The one-dimensional soft-Coulomb model of H₃

Three electrons on a continuous line repel by w(r) = 1/√(r² + 2.25), in atomic units. Fixed nuclei of charges 1, 1 and 1 at x = −1.5, 0 and 1.5 attract each with v(x) = −1/√((x + 1.5)² + 2.25) − 1/√(x² + 2.25) − 1/√((x − 1.5)² + 2.25). E is the lowest doublet, and E′ the second doublet. Nuclear repulsion is not included.

Bounds, including those on v and orbital energies, are rounded outwards (lower ones down, upper ones up). Gaps come from the printed numbers.

Cutting the line at ±22 with Neumann conditions can only lower E, and v ≥ −0.137 outside. With one, two or three electrons out there, their repulsion dropped and the rest bounded as below, the energy is at least −2.336 − 0.137 = −2.473, −1.414 − 2 × 0.137 = −1.688 or −3 × 0.137 = −0.411. So a lower bound for |x| < 22 holds on the whole line, up to −2.473.

At the nuclei, v(0) = −1/√4.5 − 2/3 − 1/√4.5 = −1.609 and v(1.5) = −1/√11.25 − 1/√4.5 − 2/3 = −1.436. Inside the cuts, orbitals 1 to 6 have energies of at least −1.414, −1.040, −0.729, −0.520, −0.386, −0.296. Dropping w gives E ≥ −2 × 1.414 − 1.040 = −3.868.

A preliminary trial state gives E ≤ −2.65. Bazley's inequality w ≥ P[P(w + c)⁻¹P]⁻¹P − c holds for any projection P and shift c > 0. If P keeps the orbital products with energy under the cutoff −2.65 + 3c, all others stay at or above −2.65, and a finite matrix gives the bound. Projected singly, the pairs in the orbitals (1,1,2), even or odd under exchange, would trade means for harmonic means:
pair | number | ⟨w⟩ | 1/⟨1/(w + 0.15)⟩ − 0.15
(1,1) even | 1 | 0.514 | 0.486
(1,2) odd | 1.5 | 0.427 − 0.075 ≈ 0.352 | 0.330
(1,2) even | 0.5 | 0.427 + 0.075 ≈ 0.502 | 0.470
First order is about −3.868 + 0.514 + 1.5 × 0.352 + 0.5 × 0.502 ≈ −2.575. The cutoff −2.2 keeps 86 doublets and gives −2.661. The best trial state's main configurations in the first eight orbitals have these uncertified weights.
orbitals | energy | in that matrix's lowest state | in the best trial state
(1,1,2) | −2 × 1.414 − 1.040 = −3.868 | 0.8391 | 0.8339
(1,1,4) | −2 × 1.414 − 0.520 = −3.348 | 0.0896 | 0.0914
(1,2,3) | −1.414 − 1.040 − 0.729 = −3.183 | 0.0682 | 0.0705
(1,3,4) | −1.414 − 0.729 − 0.520 = −2.663 | 0.0010 | 0.0012
(2,2,4) | −2 × 1.040 − 0.520 = −2.600 | 0.0009 | 0.0011
(2,3,3) | −1.040 − 2 × 0.729 = −2.498 | 0.0003 | 0.0003
(1,1,6) | −2 × 1.414 − 0.296 = −3.124 | 0.0003 | 0.0003
all others | – | 0.0006 | 0.0013

Rayleigh–Ritz with walls at ±22 gives upper bounds, and gaps are relative to w's effect, 1.21.
c | cutoff | Neumann states | lower | upper | gap | time
0.15 | −2.2 | 86 | −2.6606 | −2.6565 | 0.34% | 0.11 s
0.3 | −1.75 | 214 | −2.6588 | −2.6572 | 0.13% | 0.18 s
0.7 | −0.55 | 1391 | −2.65789 | −2.65765 | 0.020% | 1.9 s
So −2.65789 ≤ E ≤ −2.65765. Removing electrons in turn (the least spin is lowest, by Lieb–Mattis) leaves H₃⁺ in [−2.33538, −2.33537], costing 0.32227 to 0.32252, then H₃²⁺ in [−1.41326, −1.41325], costing 0.92211 to 0.92213.

The same method encloses the other state.
state | bound without w (inside the cuts) | main orbitals and weight | lower | upper | minus E
second doublet | −3.557 | (1,1,3), 61% | −2.50107 | −2.50055 | [0.15658, 0.15734]

Moving the three nuclei gives:
spacings | nuclear repulsion | that plus E | E′ − E
0.5, 0.5 | 2w(0.5) + w(1) = 1.8196 | [−1.10439, −1.10353] | [0.13239, 0.13404]
1, 1 | 2w(1) + w(2) = 1.5094 | [−1.29646, −1.29575] | [0.14728, 0.14863]
1.5, 1.5 | 2w(1.5) + w(3) = 1.240951 | [−1.41694, −1.41669] | [0.15658, 0.15734]
2, 2 | 2w(2) + w(4) = 1.0341 | [−1.4747, −1.4735] | [0.1435, 0.1462]
3, 3 | 2w(3) + w(6) = 0.7580 | [−1.48756, −1.48702] | [0.08256, 0.08391]
The total falls at each step outwards.